Two qubits with antisymmetric exchange, and one mode with transverse coupling

With Pauli matrices X, Y, Z and an untruncated oscillator a, in units of a's quantum,
H = 0.5(Z₁ + Z₂) + 0.5(X₁Z₂ − Z₁X₂) + a†a + 0.6X₂(a + a†).
Bound the ground energy E from below, by sums of squares and by constraints on the ground state's moments.

Bounds are rounded outwards (lower ones down, upper ones up). Gaps and percentages come from the printed numbers, unless stated otherwise.

H is real. A Ritz state with up to 8 quanta gives E ≤ −1.62817116, which is S ≈ 0.214 below the uncoupled level at −1.414. Dropping the square A†A with A = 0.6X₂ + a leaves −0.36 + 0.5(Z₁ + Z₂) + 0.5(X₁Z₂ − Z₁X₂), so E ≥ −1.7743, a gap of 0.68 S.

Any other squares A†A may be dropped too, if what remains acts on the qubits alone. Letting A combine a, a† and qubit operators of the same symmetry gives −1.6376, closing 94% of that gap. Further terms in A, the best pair first, with the runners-up in brackets:
Z₁a and Z₁a†: −1.6318, 98% closed (in their place, the pair with Z₁X₂a would reach about −1.6318 and that with X₂a −1.6318).
X₁Z₂a and X₁Z₂a†: −1.62845, 99.8% closed (in their place, the pair with iY₁Z₂a would reach about −1.62845 and that with iX₁Y₂a −1.62851).

Pruned and rounded, such a certificate is H = R + Σ Qᵢⱼvᵢ†vⱼ, with Q positive semidefinite and given by its lower triangle:
v = (X₂, iY₂, iX₁Y₂, Z₁X₂, iZ₁Y₂, Z₁Z₂, a, a†, Z₁a, Z₁a†),
Q = [0.667; −0.228, 0.326; −0.25, 0, 0.134; 0.201, −0.006, −0.128, 0.181; 0.006, −0.004, 0.005, −0.022, 0.006; 0.115, −0.25, 0.027, −0.008, 0, 0.202; 0.289, −0.029, −0.093, −0.008, 0.028, −0.022, 0.462; 0.208, −0.052, −0.093, 0.093, −0.004, 0.022, 0.059, 0.074; −0.221, −0.002, 0.083, 0.026, −0.026, 0.04, −0.053, −0.055, 0.408; 0.136, 0.03, −0.083, 0.077, −0.003, −0.04, 0.055, 0.053, −0.059, 0.056].
Expanding reproduces H's terms with oscillators, for example:
X₂a: 0.289 + 0.208 + 0.026 + 0.077 = 0.6
a†a: 0.462 + 0.074 + 0.408 + 0.056 = 1
iY₂a: 0.029 − 0.052 + 0.026 − 0.003 = 0
Z₂a: 0.04 − 0.04 = 0
iX₁Y₂a: 0.093 − 0.093 = 0
Y₁Y₂a: −0.083 + 0.083 = 0
Z₁X₂a: −0.221 + 0.136 − 0.008 + 0.093 = 0
iZ₁Y₂a: 0.002 + 0.03 − 0.028 − 0.004 = 0
Z₁Z₂a: −0.022 + 0.022 = 0
a²: 0.059 − 0.059 = 0
What remains is R = −1.646, so E ≥ −1.646. This short version closes 88% of the first gap.

Allowing every A that is linear in the oscillator is the same as minimizing ⟨H⟩ over moments of degree 2 with all ⟨A†A⟩ ≥ 0, and gives −1.62837. An eigenstate also has ⟨[H, O]⟩ = 0, which that optimum violates. Of the most violated cases, these four gain most, with shares from unrounded bounds:
[H, X₁a²] = −1.2X₁X₂a − 2X₁a² + iY₁a² − iY₁X₂a² has the mean −0.024. Imposed alone, it closes 31% of what is left.
[H, iY₁a²] = −1.2iY₁X₂a + X₁a² − 2iY₁a² − X₁X₂a² − Z₁Z₂a² has the mean 0.022. Imposed alone, it closes 28% of what is left.
[H, iY₁X₂a²] = −1.2iY₁a − X₁a² + X₁X₂a² − Y₁Y₂a² − 2iY₁X₂a² has the mean −0.022. Imposed alone, it closes 28% of what is left.
[H, X₁X₂a²] = −1.2X₁a − i(Y₁a² − Y₂a²) − 2X₁X₂a² + i(X₁Y₂a² + Y₁X₂a²) has the mean 0.020. Imposed alone, it closes 25% of what is left.
A ground state has ⟨O†[H, O]⟩ ≥ 0 as well, since O cannot lower its energy. One case limits the fourth moment:
O = a²: ⟨1.2X₂a†²a + 2a†²a²⟩ ≤ 0.

In the table O runs over the products whose commutator fits the degree, and ⟨Oᵢ†[H, Oⱼ]⟩ is a positive matrix.
constraints | moments | lower bound | gap/S | time
degree 2: squares | 51 | −1.62837 | 9.3e-4 | 8 ms
and [H, O] | 51 | −1.628191 | 9.3e-5 | 10 ms
and O†[H, O] | 51 | −1.62817150* | 1.6e-6 | 30 ms
degree 4: squares alone | 125 | −1.62837 | 9.3e-4 | 40 ms
and O†[H, O] for O = a² | 125 | −1.6281752 | 1.9e-5 | 30 ms
and [H, O] | 125 | −1.62817198 | 3.8e-6 | 40 ms
and O†[H, O] | 125 | −1.62817117* | 4.7e-8 | 0.1 s
*Proved, but the solver was too inaccurate to tell whether these constraints give more.
Squares of degree 4 alone gain nothing, as their quartic terms cannot cancel. The solver's residuals are bounded with the ground state's ‖aᵏψ‖ ≤ 0.6ᵏ, which follows from taking those powers for O. Maximizing ⟨H⟩ under the last row's constraints gives E ≤ −1.6281711 with no trial state.

With ⟨H⟩ held below the Ritz bound, the sixth row encloses these moments of the equal mixture of ground states:
moment | first row's optimum (uncertified) | proved
⟨Z₁⟩ | −0.814 | [−0.8144, −0.8143]
⟨Z₂⟩ | −0.531 | [−0.5310, −0.5309]
⟨X₁Z₂⟩ | −0.531 | [−0.5310, −0.5309]
⟨Z₁X₂⟩ | 0.814 | [0.8143, 0.8144]
⟨X₂a⟩ | −0.403 | [−0.4016, −0.4015]
⟨a²⟩ | 0.242 | [0.2409, 0.2410]
⟨a†a⟩ | 0.200 | [0.1990, 0.1991]